An exciton in a dielectric quantum well

Both carriers lie in the midplane of a slab of width L = 0.25, with 4 times its surroundings' permittivity, so v = 1/r + 2Σ 0.6ⁿ/√(r² + 0.0625n²) over n ≥ 1. In excitonic units the relative motion in the continuum plane has H = −½∇² + V, with V = −v. Enclose E, the second level with angular momentum m = 1.

Bounds are rounded outwards (lower ones down, upper ones up), and coefficients so as to lower each tangent and raise the parabola. Gaps and percentages come from the printed numbers.

On radial functions, with measure r dr, H = −½(d²/dr² + (1/r)d/dr) + 0.5/r² + V. Near 0, v ≈ 1/r + 7.330, and far out v ≈ 4/r − 0.9375/r³. Since V ≥ −4/r, the Coulomb level with one node, n = 5/2, gives E ≥ −4²/(2·2.5²) = −32/25. V is convex in 1/r, so it lies above its tangent at r = 1.8, −0.171 − 3.492/r. Hence E ≥ −0.171 − 3.492²/(2·2.5²) ≥ −1.147. V is concave in r², so it lies below the parabola −1.433 + 0.02799r² that touches at r = 4.1. Its frequency is ω = √0.05598, so E ≤ −1.433 + 4ω ≤ −0.486.

Some values, each from the unrounded v:
r | r·v | V | tangent | parabola
0.09 | 1.63 | −18.1 | −39.0 | −1.43
0.3 | 2.60 | −8.67 | −11.8 | −1.43
0.7 | 3.32 | −4.74 | −5.16 | −1.42
1 | 3.55 | −3.55 | −3.66 | −1.41
2 | 3.83 | −1.91 | −1.92 | −1.32
3 | 3.91 | −1.30 | −1.34 | −1.18
4 | 3.95 | −0.987 | −1.04 | −0.985
7 | 3.98 | −0.569 | −0.670 | −0.0615
10 | 3.99 | −0.399 | −0.520 | 1.37

Temple's E ≥ ⟨H⟩ − variance/(ρ − ⟨H⟩) needs a floor ρ under all but two levels of m = 1. The tangent at r = 3.2, with n = 7/2, gives −0.043 − 3.785²/(2·3.5²) ≥ −0.628. That is used as ρ.

Lehmann's and Ritz's bounds from r (1 + (α − 2/3)r)exp(−αr), with a geometric sequence of α chosen afresh in each row. The moments (uncertified) are Ritz's, and the variance is that of the mixture with the highest Temple bound. Gaps are relative to the binding at the best upper bound.
functions | first α | ratio | ⟨r⟩ | ⟨v⟩ | variance | lower | upper | gap/binding | seconds, given the α
2 | 1.4 | 1.3 | 2.81 | 1.79 | 0.0029 | −1.0013 | −0.9931 | 0.0082 | 0.02
3 | 1.2 | 1.3 | 2.86 | 1.78 | 5.5e-4 | −0.9953 | −0.9937 | 0.0016 | 0.009
4 | 1 | 1.3 | 2.85 | 1.78 | 3.7e-4 | −0.99461 | −0.99388 | 7.3e-4 | 0.01
6 | 1 | 1.3 | 2.85 | 1.78 | 7.2e-5 | −0.99413 | −0.99394 | 1.9e-4 | 0.01
9 | 1 | 1.3 | 2.85 | 1.78 | 2.2e-7 | −0.99394467 | −0.99394412 | 5.5e-7 | 0.02

So −0.99394467 ≤ E ≤ −0.99394412. Half of the variance comes from r < 0.41 with two functions, and from r < 5.5 with 9. Relative to the binding energy, the earlier lower bounds fall short of the best upper one by 29% (Coulomb) and 15% (tangent).

Varying L:
L | tangent | parabola | lower | upper
0.0875 | −1.255 | −0.497 | −1.16432 | −1.16427
0.175 | −1.199 | −0.492 | −1.06201 | −1.06198
0.25 | −1.147 | −0.486 | −0.99395 | −0.99394
0.35 | −1.081 | −0.477 | −0.92150 | −0.92149
0.7 | −0.902 | −0.44 | −0.75564 | −0.75563